Contact forces on a line: energy bounds for ABC with masses 1 : 4 : 3

Particles on a continuous line, at zero total momentum, have H = Σpᵢ²/2mᵢ − Σgᵢⱼ δ(xᵢ − xⱼ), with ħ = 1, masses m_A = 1, m_B = 4 and m_C = 3, and couplings g_AC = 2, g_BC = 2 and g_AB = 1, 2 or 5. Bound the bottom E of the spectrum of ABC, and test its stability.

Bounds given as decimals are rounded outwards (lower ones down, upper ones up), and decimal values of ε down. Percentages come from the printed numbers.

Pairs. If the kinetic energy is shared out as Σaᵢⱼpᵢⱼ², with pᵢⱼ conjugate to xᵢ − xⱼ, each attractive pair contributes at least −g²/4a. With μ the reduced mass, the naive a = 1/(4μ) drops the pairs' overall motion, and Hall and Post's a = (mᵢ + mⱼ)/(2μΣm) does not. Their optimized version also mixes spectators' momenta into each pᵢⱼ (particles are numbered alphabetically). Percentages are gaps to the best upper bound, relative to its size.
For g_AB = 1, the attractive pairs AB, AC and BC get a = (5/16, 1/3, 7/48) and E ≥ −4/5 − 3 − 48/7 = −373/35 (64%), or a = (25/64, 1/3, 49/192) and E ≥ −16/25 − 3 − 192/49 ≥ −7.559 (17%). With p₁₂ = (p₁ − p₂)/2 − (5/16)p₃, p₁₃ = (p₁ − p₃)/2 − (1/3)p₂ and p₂₃ = (p₂ − p₃)/2 − (1/28)p₁, the shares can be a = (0.23052, 0.45608, 0.27089), rounded down, and E ≥ −6.969 (7.4%).
For g_AB = 2, the attractive pairs AB, AC and BC get a = (5/16, 1/3, 7/48) and E ≥ −16/5 − 3 − 48/7 = −457/35 (53%), or a = (25/64, 1/3, 49/192) and E ≥ −64/25 − 3 − 192/49 ≥ −9.479 (11%). With p₁₂ = (p₁ − p₂)/2 − (7/25)p₃, p₁₃ = (p₁ − p₃)/2 − (1/4)p₂ and p₂₃ = (p₂ − p₃)/2 + (1/24)p₁, the shares can be a = (0.36289, 0.37228, 0.25083), rounded down, and E ≥ −9.429 (10%).
For g_AB = 5, the attractive pairs AB, AC and BC get a = (5/16, 1/3, 7/48) and E ≥ −20 − 3 − 48/7 = −209/7 (60%), or a = (25/64, 1/3, 49/192) and E ≥ −16 − 3 − 192/49 = −1123/49 (23%). With p₁₂ = (p₁ − p₂)/2 − (1/4)p₃, p₁₃ = (p₁ − p₃)/2 − (1/28)p₂ and p₂₃ = (p₂ − p₃)/2 + (2/9)p₁, the shares can be a = (0.53464, 0.26051, 0.20209), rounded down, and E ≥ −20.48 (9.6%).

Orderings. Cut space into the orderings of the particles, and split each contact's g into shares y and y′ for the two orderings that meet there. In one ordering, give the particles numbers u that step up by y from left to right. Completing the squares |∂ᵢΨ + 2mᵢuᵢΨ|², with Σmu shifted to 0, absorbs those shares and leaves the energy ε = −2[Σmu² − (Σmu)²/Σm], so E ≥ min ε. One choice is y = g/2. Another is Barta's, 2mᵢuᵢ = −∂ᵢ ln ψ for ψ = exp(−Σκᵢⱼ|xᵢ − xⱼ|) with κ = μg, and then ε is ψ's local energy. Mirror images are counted together.
For g_AB = 1, κ = 4/5 (AB), 3/2 (AC) and 24/7 (BC).
ordering | ε for y = g/2 | 2mu from ψ | its ε
ABC | −79/16 | −23/10, −92/35, 69/14 | −529/70
ACB | −31/4 | −23/10, −27/14, 148/35 | −11/2
BAC | −31/4 | −148/35, −7/10, 69/14 | −457/70
Halving is limited by ACB, where u = (0, 1, 2) and E ≥ −2[19 − 11²/8] = −31/4 (19%). Barta's choice is limited by ABC, and gives E ≥ −529/70 (16%).
For g_AB = 2, κ = 8/5 (AB), 3/2 (AC) and 24/7 (BC).
ordering | ε for y = g/2 | 2mu from ψ | its ε
ABC | −7 | −31/10, −64/35, 69/14 | −649/70
ACB | −31/4 | −31/10, −27/14, 176/35 | −601/70
BAC | −55/4 | −176/35, 1/10, 69/14 | −101/14
Halving is limited by BAC, where u = (0, 1, 2) and E ≥ −2[13 − 7²/8] = −55/4 (61%). Barta's choice is limited by ABC, and gives E ≥ −649/70 (8.6%).
For g_AB = 5, κ = 4 (AB), 3/2 (AC) and 24/7 (BC).
ordering | ε for y = g/2 | 2mu from ψ | its ε
ABC | −295/16 | −11/2, 4/7, 69/14 | −269/14
ACB | −31/4 | −11/2, −27/14, 52/7 | −317/14
BAC | −175/4 | −52/7, 5/2, 69/14 | −197/14
Halving is limited by BAC, where u = (0, 5/2, 7/2) and E ≥ −2[43 − 13²/8] = −175/4 (134%). Barta's choice is limited by ACB, and gives E ≥ −317/14 (21%).

Best shares. Maximizing min ε, with y + y′ ≥ g at each contact, is a convex problem, whose solution is rounded here. The last column compares its multipliers with the orderings' probabilities in the best one-term trial state, each rounded so that they add up to 1. For g_AB = 1:
ordering | y | ε | probability
ABC | 0.767, 1.064 | −6.499 | 0.402 / 0.383
ACB | 0.879, 0.936 | −6.502 | 0.397 / 0.417
BAC | 0.233, 1.121 | −6.497 | 0.201 / 0.200
So E ≥ −6.502, and with six decimals in y, E ≥ −6.500 (0.20%, 0.05 s).
For g_AB = 2:
ordering | y | ε | probability
ABC | 1.24, 1.026 | −8.547 | 0.404 / 0.389
ACB | 1.182, 0.974 | −8.543 | 0.380 / 0.382
BAC | 0.76, 0.818 | −8.550 | 0.216 / 0.229
So E ≥ −8.550, and with six decimals in y, E ≥ −8.5457 (0.11%, 0.02 s).
For g_AB = 5:
ordering | y | ε | probability
ABC | 2.69, 0.85 | −18.81 | 0.420 / 0.421
ACB | 2.2, 1.15 | −18.82 | 0.321 / 0.290
BAC | 2.31, −0.2 | −18.73 | 0.259 / 0.289
So E ≥ −18.82, and with six decimals in y, E ≥ −18.788 (0.51%, 0.01 s).

Upper bounds. The state exp(−Σ c × gap between neighbours) is continuous if each rate c depends only on the two groups that the gap separates, and an ordering then has weight Π1/c, as does its mirror image.
For g_AB = 1, ψ has c = 23/10 (A|BC), 148/35 (B|AC) and 69/14 (C|AB), and the weighted mean of its ε gives E ≤ −6.465. Rates (2.3, 4.4, 4.8) give −6.477, and a sum of six such terms gives −6.487 (0.9 s).
For g_AB = 2, ψ has c = 31/10 (A|BC), 176/35 (B|AC) and 69/14 (C|AB), and the weighted mean of its ε gives E ≤ −8.524. Rates (3, 5.1, 5) give −8.5305, and a sum of six such terms gives −8.5360 (0.5 s).
For g_AB = 5, ψ has c = 11/2 (A|BC), 52/7 (B|AC) and 69/14 (C|AB), and the weighted mean of its ε gives E ≤ −18.57. Rates (5.3, 7.7, 5.3) give −18.652, and a sum of six such terms gives −18.692 (0.4 s).

Result. The same method bounds the fragments, whose energies are the break-up thresholds. For g_AB = 1, −6.500 ≤ E ≤ −6.487. The thresholds obey E(BC) ≥ −24/7, E(AC) ≥ −3/2 and E(AB) ≥ −2/5, so ABC is stable by at least 3.0. For g_AB = 2, −8.5457 ≤ E ≤ −8.5360. The thresholds obey E(BC) ≥ −24/7, E(AB) ≥ −8/5 and E(AC) ≥ −3/2, so ABC is stable by at least 5.1. For g_AB = 5, −18.788 ≤ E ≤ −18.692. The thresholds obey E(AB) ≥ −10, E(BC) ≥ −24/7 and E(AC) ≥ −3/2, so ABC is stable by at least 8.6.